Lowest level of a polyomino of 16 squares with attractive walls

· · A · · ·
· B C · · ·
· D E F G H
· I J K L M
N O P · · ·

In the union of these 16 unit squares, a particle has the energy ∫|∇ψ|² + ∮αψ², so that ∂ψ/∂n + αψ = 0 on the boundary. Here α = −0.5 on every wall. Bound the lowest eigenvalue λ, in the continuum. How does λ respond to a change of one wall?

Bounds are rounded outwards (lower ones down, upper ones up). Gaps come from the printed bounds.

A constant ψ gives λ ≤ (−0.5×22)/16 = −11/16. Along a straight run of squares, the energy per unit probability is at least the lowest level of an interval with the same length and end coefficients.

direction | runs | length | α at the ends | level ≥
along x | A | 1 | −0.5, −0.5 | −1.090
along x | BC | 2 | −0.5, −0.5 | −0.596
along x | DEFGH, IJKLM | 5 | −0.5, −0.5 | −0.318
along x | NOP | 3 | −0.5, −0.5 | −0.436
along y | ACEJP | 5 | −0.5, −0.5 | −0.318
along y | BDIO | 4 | −0.5, −0.5 | −0.360
along y | FK, GL, HM | 2 | −0.5, −0.5 | −0.596
along y | N | 1 | −0.5, −0.5 | −1.090

No square's two runs are cheaper than N's, so slicing gives λ ≥ −1.526.

From above, try a piecewise bilinear ψ with these corner values:

 ·  · 20 20  ·  ·  ·
 ·  9  9 11  ·  ·  ·
 ·  6  4  4  2  2  3
 ·  5  3  2  2  1  2
18  8  4  3  2  2  3
17 10  6  6  ·  ·  ·

Summed over A to P, ∫|∇ψ|² = (610 + 106 + 226 + 30 + 16 + 16 + 4 + 12 + 82 + 12 + 4 + 4 + 12 + 444 + 120 + 40)/6 = 869/3 and ∫ψ² = (8404 + 1816 + 1876 + 744 + 388 + 232 + 112 + 150 + 940 + 330 + 184 + 112 + 150 + 6540 + 1824 + 832)/36 = 12317/18. The integral of ψ² is 5941/3 where α = −0.5. So λ ≤ −12609/12317 ≤ −1.023.

Hersch's method gives each shared edge its own number p, and adds p∫ψ² over that edge to the energy on one side and −p∫ψ² on the other, which changes nothing in total. Each square then separates into intervals with these Robin coefficients at their ends (α at walls), and λ is at least the lowest square's level. The table gives each interval's two coefficients and its ground state, with rounded constants and coordinates measured within the square, and adds up the exact levels, each rounded down.

square | x ends: ground state | y ends: ground state | level ≥
A | (−0.5, −0.5): cosh(1.04x − 0.52) | (0.9, −0.5): sinh(0.210y + 0.24) | −1.090 − 0.045 = −1.135
B | (−0.5, −0.31): cosh(0.938(1−x) − 0.34) | (0.49, −0.5): cosh(0.506y + 2.1) | −0.880 − 0.256 = −1.136
C | (0.31, −0.5): cosh(0.606x + 0.56) | (1.04, −0.9): sinh(0.873y + 1.2) | −0.368 − 0.763 = −1.131
D | (−0.5, 0.13): cosh(0.703(1−x) + 0.19) | (−0.07, −0.49): cosh(0.800y − 0.088) | −0.495 − 0.641 = −1.136
E | (−0.13, 0.7): cos(0.633x + 0.20) | (−0.01, −1.04): cosh(1.24y − 0.0081) | 0.400 − 1.527 = −1.127
F | (−0.7, 0.43): cosh(0.791(1−x) + 0.61) | (0.11, −0.5): cosh(0.713y + 0.16) | −0.626 − 0.510 = −1.136
G | (−0.43, −0.07): cosh(0.748(1−x) − 0.094) | (0.03, −0.5): cosh(0.756y + 0.040) | −0.560 − 0.572 = −1.132
H | (0.07, −0.5): cosh(0.735x + 0.096) | (0, −0.5): cosh(0.772y) | −0.540 − 0.596 = −1.136
I | (−0.5, 0.44): cosh(0.534(1−x) + 1.2) | (−0.7, 0.07): cosh(0.921(1−y) + 0.076) | −0.286 − 0.848 = −1.134
J | (−0.44, 0.58): sinh(0.332(1−x) + 0.65) | (−0.78, 0.01): cosh(1.01(1−y) + 0.0099) | −0.111 − 1.025 = −1.136
K | (−0.58, 0.39): cosh(0.666(1−x) + 0.67) | (−0.5, −0.11): cosh(0.830(1−y) − 0.13) | −0.444 − 0.690 = −1.134
L | (−0.39, −0.07): cosh(0.713(1−x) − 0.099) | (−0.5, −0.03): cosh(0.788(1−y) − 0.038) | −0.509 − 0.621 = −1.130
M | (0.07, −0.5): cosh(0.735x + 0.096) | (−0.5, 0): cosh(0.772(1−y)) | −0.540 − 0.596 = −1.136
N | (−0.5, 0.9): sinh(0.210(1−x) + 0.24) | (−0.5, −0.5): cosh(1.04y − 0.52) | −0.045 − 1.090 = −1.135
O | (−0.9, 0.45): cosh(0.998(1−x) + 0.49) | (−0.5, 0.7): sinh(0.375(1−y) + 0.60) | −0.996 − 0.141 = −1.137
P | (−0.45, −0.5): cosh(1.02x − 0.48) | (−0.5, 0.78): sinh(0.317(1−y) + 0.43) | −1.032 − 0.101 = −1.133

Hence λ ≥ −1.137, set by O. Subdividing tightens this. Each row below uses the optimal p on its grid for the lower bound, and Rayleigh–Ritz with piecewise biquadratic functions for the upper one. Graded parts grow as 1:3:5:… from both ends.

parts per side | numbers p | functions | lower | upper | gap/(−upper) | time
1 | 21 | 87 | −1.134 | −1.109 | 2.3% | 10 ms
2 equal | 106 | 301 | −1.1220 | −1.1120 | 0.90% | 20 ms
4 graded | 468 | 1113 | −1.1164 | −1.1135 | 0.26% | 60 ms
8 graded | 1960 | 4273 | −1.11455 | −1.11382 | 0.066% | 0.3 s
16 graded | 8016 | 16737 | −1.11406 | −1.11386 | 0.018% | 0.9 s

With a single wall changed, the same two methods give these enclosures of λ, for seven of the twelve walls.

wall | α | lower | upper
top of FGH | −0.5 → 0 | −1.110 | −1.109
bottom of NOP | −0.5 → 0 | −1.090 | −1.089
left of N | −0.5 → 0 | −1.092 | −1.090
top of B | −0.5 → 0 | −1.094 | −1.092
top of A | −0.5 → 0 | −1.087 | −1.086
left of A | −0.5 → 0 | −1.088 | −1.086
bottom of KLM | −0.5 → 0 | −1.111 | −1.110